Cluster expansion of a lattice gas on the 1/5-depleted square lattice: how to share the energy among clusters

The infinite 1/5-depleted square lattice consists of the integer points (x, y) with x + 2y not divisible by 5, with metric R² = x² + y². Each site has an occupation n = 0 or 1, and H = Σ V nᵢnⱼ + Σ W nᵢnⱼnₖ − Σ μ nᵢ, counting each pair once, with couplings labelled by symmetry class. W acts on every image of the right triangle (1,0), (0,1), (1,1) (1 per site).

class | R² | example | pairs per site
1 | 1 | (1,0) to (2,0) | 1
1′ | 1 | (0,1) to (1,1) | 1/2
2 | 2 | (1,0) to (0,1), ends share no class-1 neighbours | 1

Bound the ground-state energy per site, E₀, for (V₁, V₁′, V₂, W, μ) = (3, 3, 2, 1, 12), (8, −3, 3, 2, 22) and (10, −2, −6, 1, 11).

With spatial averages θ = ⟨n⟩, P = ⟨nᵢnⱼ⟩ and T = ⟨nᵢnⱼnₖ⟩, the energy per site is E = V₁P₁ + (1/2)V₁′P₁′ + V₂P₂ + WT − μθ. If a cluster's energy ε averages to E over its symmetry images, then E₀ ≥ min ε. Equal shares divide each coefficient by the number of such terms in the cluster. Optimized shares, from a linear program, move weight between terms that are congruent under the lattice's symmetries. Consistent marginals also allow differences of congruent products that are not in H, which average to zero too. Every bound is checked exactly on all states. The clusters need not be nested, and a site's letter also stands for its value.

sites | cluster | terms in θ, P₁, P₁′, P₂, T | states up to symmetry
4 | a (1,0), b (0,1), c (1,1), d (0,2) | 4, 2, 1, 2, 2 | 10
8 | a (−1,−1), b (0,−1), c (1,−1), d (−1,0), e (1,0), f (−1,1), g (0,1), k (1,1) | 8, 4, 4, 4, 4 | 70
12 | a (0,−2), b (−1,−1), c (0,−1), d (1,−1), e (−2,0), f (−1,0), g (1,0), k (2,0), l (−1,1), m (0,1), o (1,1), p (0,2) | 12, 8, 4, 8, 8 | 1044

The 4-site cluster can be checked by hand. The table below lists its states up to symmetry, with their sums of the terms in θ, P₁, P₁′, P₂, T, and their energies.
For (3, 3, 2, 1, 12), equal shares for (θ, P₁, P₁′, P₂, T) are (−3, 3/2, 3/2, 1, 1/2), which gives ε₁ ≥ −13/2. Adding (2/3)(a + d) − (2/3)(b + c), which averages to 0, gives ε₁′ ≥ −35/6.
For (8, −3, 3, 2, 22), equal shares are (−11/2, 4, −3/2, 3/2, 1), which gives ε₂ ≥ −25/2. Adding −(3/8)(a + d) + (3/8)(b + c), which averages to 0, gives ε₂′ ≥ −47/4.
For (10, −2, −6, 1, 11), equal shares are (−11/4, 5, −1, −3, 1/2), which gives ε₃ ≥ −17/2.

abcd | sums of its terms | 2ε₁ | 6ε₁′ | 2ε₂ | 8ε₂′ | 4ε₃
0000 | 0, 0, 0, 0, 0 | 0 | 0 | 0 | 0 | 0
0001 | 1, 0, 0, 0, 0 | −6 | −14 | −11 | −47 | −11
0010 | 1, 0, 0, 0, 0 | −6 | −22 | −11 | −41 | −11
0011 | 2, 0, 0, 1, 0 | −10 | −30 | −19 | −76 | −34
0101 | 2, 1, 0, 0, 0 | −9 | −27 | −14 | −56 | −2
0110 | 2, 0, 1, 0, 0 | −9 | −35 | −25 | −94 | −26
0111 | 3, 1, 1, 1, 1 | −9 | −31 | −23 | −89 | −27
1001 | 2, 0, 0, 0, 0 | −12 | −28 | −22 | −94 | −22
1011 | 3, 1, 0, 1, 0 | −13 | −35 | −22 | −91 | −25
1111 | 4, 2, 1, 2, 2 | −9 | −27 | −21 | −84 | −28

For (3, 3, 2, 1, 12), take vacancies only where 2x − y ≡ 1, 4, 8, 12 mod 15 (12-site cell). Its moments (θ, P₁, P₁′, P₂, T) are (2/3, 1/3, 1/3, 1/3, 0), so E₀ ≤ −35/6. The table gives a lowest state of each cluster under equal shares, and its lower bounds. Gaps, in brackets, are relative to the ordering energy (a uniformly random configuration’s energy minus this one’s), −17/4 + 35/6 = 19/12. Consistent marginals gain nothing over optimized shares on these clusters.

sites | lowest state | equal | optimized
4 | 1011 | −13/2 (42%) | −35/6
8 | 10111101 | −27/4 (58%) | −35/6
12 | 110110011011 | −7 (74%) | −35/6

So E₀ = −35/6. On 4 sites equal shares pick 1011, which, averaged over the cluster's symmetries, gives ⟨b⟩ = 1/2 but ⟨a⟩ = 1, although these are congruent.

For (8, −3, 3, 2, 22), take particles only where 2x − y ≡ 2, 3 mod 5 (4-site cell). Its moments are (1/2, 0, 1/2, 0, 0), so E₀ ≤ −47/4. Gaps, in brackets, are relative to the ordering energy, −67/8 + 47/4 = 27/8. Consistent marginals gain nothing over optimized shares on these clusters.

sites | lowest state | equal | optimized
4 | 0110 | −25/2 (22%) | −47/4
8 | 10111101 | −53/4 (44%) | −47/4
12 | 110110011011 | −79/6 (42%) | −47/4

So E₀ = −47/4.

For (10, −2, −6, 1, 11), take particles only where x + y ≡ 0 mod 2 (8-site cell). Its moments are (1/2, 0, 0, 1/2, 0), so E₀ ≤ −17/2. Gaps, in brackets, are relative to the ordering energy, −37/8 + 17/2 = 31/8. Consistent marginals gain nothing over optimized shares on these clusters. An entry “same” repeats the bound to its left.

sites | lowest state | equal | optimized
4 | 0011 | −17/2 | same
8 | 01011010 | −23/2 (77%) | −17/2
12 | 110110011011 | −31/3 (47%) | −17/2

So E₀ = −17/2. On 8 sites equal shares pick 01011010, which gives ⟨b⟩ = 1 but ⟨a⟩ = 0.

The linear programs for the two largest clusters took 0.06 s on 8 sites and 0.3 s on 12 sites.